Cluster expansion of a lattice gas on the breathing kagome lattice: how to share the energy among clusters

The infinite breathing kagome lattice has sites (0,0), (2,0), (0,2), repeated with periods (5,0) and (0,5), with metric R² = x² + xy + y². Each site has an occupation n = 0 or 1, and H = Σ V nᵢnⱼ + Σ W nᵢnⱼnₖ − Σ μ nᵢ, counting each pair once, with couplings labelled by symmetry class. W acts on every image of the equilateral triangle (0,0), (2,0), (0,2) (1/3 per site).

class | R² | example | pairs per site
1 | 4 | (0,0) to (2,0) | 1
2 | 9 | (−3,0) to (0,0) | 1
3 | 19 | (−3,0) to (0,2) | 2

Bound the ground-state energy per site, E₀, for (V₁, V₂, V₃, W, μ) = (8, −4, 1, 4, 3), (3, 2, 2, 1, 10) and (4, −2, 1, −1, 7).

With spatial averages θ = ⟨n⟩, P = ⟨nᵢnⱼ⟩ and T = ⟨nᵢnⱼnₖ⟩, the energy per site is E = V₁P₁ + V₂P₂ + 2V₃P₃ + (1/3)WT − μθ. If a cluster's energy ε averages to E over its symmetry images, then E₀ ≥ min ε. Equal shares divide each coefficient by the number of such terms in the cluster. Optimized shares, from a linear program, move weight between terms that are congruent under the lattice's symmetries. Consistent marginals also allow differences of congruent products that are not in H, which average to zero too. Every bound is checked exactly on all states. The clusters need not be nested, and a site's letter also stands for its value.

sites | cluster | terms in θ, P₁, P₂, P₃, T | states up to symmetry
5 | a (0,−3), b (−3,0), c (0,0), d (2,0), e (0,2) | 5, 3, 3, 2, 1 | 20
7 | a (0,−3), b (−5,0), c (−3,0), d (0,0), e (2,0), f (−5,2), g (0,2) | 7, 6, 3, 4, 2 | 72
9 | a (0,−5), b (2,−5), c (0,−3), d (−5,0), e (−3,0), f (0,0), g (2,0), k (−5,2), l (0,2) | 9, 9, 3, 6, 3 | 104
12 | a (5,−3), b (0,0), c (2,0), d (5,0), e (7,0), f (0,2), g (5,2), k (−3,5), l (0,5), m (2,5), o (5,5), p (0,7) | 12, 9, 9, 12, 3 | 752

The 5-site cluster can be checked by hand. The table below lists its states up to symmetry, with their sums of the terms in θ, P₁, P₂, P₃, T, and their energies.
For (8, −4, 1, 4, 3), equal shares for (θ, P₁, P₂, P₃, T) are (−3/5, 8/3, −4/3, 1, 4/3), which gives ε₁ ≥ −29/5. Adding −(26/15)(d + e) + (26/15)(a + b), which averages to 0, gives ε₁′ ≥ −7/3.
For (3, 2, 2, 1, 10), equal shares are (−2, 1, 2/3, 2, 1/3), which gives ε₂ ≥ −13/3. Adding −(1/9)(d + e) − (4/9)c + (1/3)(a + b) − (5/9)de + (5/18)(cd + ce) + (1/2)(ac + bc) − ab, which averages to 0, gives ε₂′ ≥ −34/9.
For (4, −2, 1, −1, 7), equal shares are (−7/5, 4/3, −2/3, 1, −1/3), which gives ε₃ ≥ −31/5. Adding −(19/15)(d + e) + (19/15)(a + b), which averages to 0, gives ε₃′ ≥ −4.

abcde | sums of its terms | 15ε₁ | 15ε₁′ | 3ε₂ | 18ε₂′ | 15ε₃ | 15ε₃′
00000 | 0, 0, 0, 0, 0 | 0 | 0 | 0 | 0 | 0 | 0
00001 | 1, 0, 0, 0, 0 | −9 | −35 | −6 | −38 | −21 | −40
00011 | 2, 1, 0, 0, 0 | 22 | −30 | −9 | −68 | −22 | −60
00100 | 1, 0, 0, 0, 0 | −9 | −9 | −6 | −44 | −21 | −21
00101 | 2, 1, 0, 0, 0 | 22 | −4 | −9 | −59 | −22 | −41
00111 | 3, 3, 0, 0, 1 | 113 | 61 | −8 | −60 | −8 | −46
01000 | 1, 0, 0, 0, 0 | −9 | 17 | −6 | −30 | −21 | −2
01001 | 2, 0, 0, 1, 0 | −3 | −3 | −6 | −32 | −27 | −27
01010 | 2, 0, 0, 0, 0 | −18 | −18 | −12 | −68 | −42 | −42
01011 | 3, 1, 0, 1, 0 | 28 | 2 | −9 | −62 | −28 | −47
01100 | 2, 0, 1, 0, 0 | −38 | −12 | −10 | −53 | −52 | −33
01101 | 3, 1, 1, 1, 0 | 8 | 8 | −7 | −32 | −38 | −38
01110 | 3, 1, 1, 0, 0 | −7 | −7 | −13 | −68 | −53 | −53
01111 | 4, 3, 1, 1, 1 | 99 | 73 | −6 | −33 | −24 | −43
11000 | 2, 0, 1, 0, 0 | −38 | 14 | −10 | −66 | −52 | −14
11001 | 3, 0, 1, 1, 0 | −32 | −6 | −10 | −68 | −58 | −39
11011 | 4, 1, 1, 2, 0 | 14 | 14 | −7 | −62 | −44 | −44
11100 | 3, 0, 3, 0, 0 | −87 | −35 | −12 | −68 | −93 | −55
11101 | 4, 1, 3, 1, 0 | −41 | −15 | −9 | −47 | −79 | −60
11111 | 5, 3, 3, 2, 1 | 65 | 65 | −2 | −12 | −50 | −50

For (8, −4, 1, 4, 3), take particles only where x − y ≡ 0 mod 3 (9-site cell). Its moments (θ, P₁, P₂, P₃, T) are (1/3, 0, 1/3, 0, 0), so E₀ ≤ −7/3. The table gives a lowest state of each cluster under equal shares, and its lower bounds. Gaps, in brackets, are relative to the ordering energy (a uniformly random configuration’s energy minus this one’s), 1/6 + 7/3 = 5/2. Consistent marginals gain nothing over optimized shares on these clusters.

sites | lowest state | equal | optimized
5 | 11100 | −29/5 (139%) | −7/3
7 | 1011000 | −37/7 (118%) | −7/3
9 | 001011000 | −5 (107%) | −7/3
12 | 100001111110 | −115/36 (34%) | −7/3

So E₀ = −7/3. On 5 sites equal shares pick 11100, which, averaged over the cluster's symmetries, gives ⟨a⟩ = 1 but ⟨d⟩ = 0, although these are congruent.

For (3, 2, 2, 1, 10), take vacancies only where y ≡ 2 mod 5 (3-site cell). Its moments are (2/3, 1/3, 1/3, 1/3, 0), so E₀ ≤ −11/3. Gaps, in brackets, are relative to the ordering energy, −65/24 + 11/3 = 23/24. Consistent marginals gain nothing over optimized shares on these clusters.

sites | lowest state | equal | optimized
5 | 01110 | −13/3 (70%) | −34/9 (12%)
7 | 0100111 | −33/7 (109%) | −34/9 (12%)
9 | 110100111 | −17/3 (209%) | −34/9 (12%)
12 | 100001110011 | −35/9 (23%) | −11/3

So E₀ = −11/3. On 5 sites equal shares pick 01110, which gives ⟨ab⟩ = 0 but ⟨ac⟩ = 1/2.

For (4, −2, 1, −1, 7), take vacancies only where x − y ≡ 0 mod 3 (9-site cell). Its moments are (2/3, 1/3, 2/3, 1/3, 0), so E₀ ≤ −4. Gaps, in brackets, are relative to the ordering energy, −61/24 + 4 = 35/24. Consistent marginals gain nothing over optimized shares on these clusters.

sites | lowest state | equal | optimized
5 | 11100 | −31/5 (151%) | −4
7 | 1011000 | −5 (69%) | −4
9 | 001011000 | −13/3 (23%) | −4
12 | 101101111110 | −59/12 (63%) | −4

So E₀ = −4.

The linear programs for the two largest clusters took 0.05 s on 9 sites and 0.3 s on 12 sites.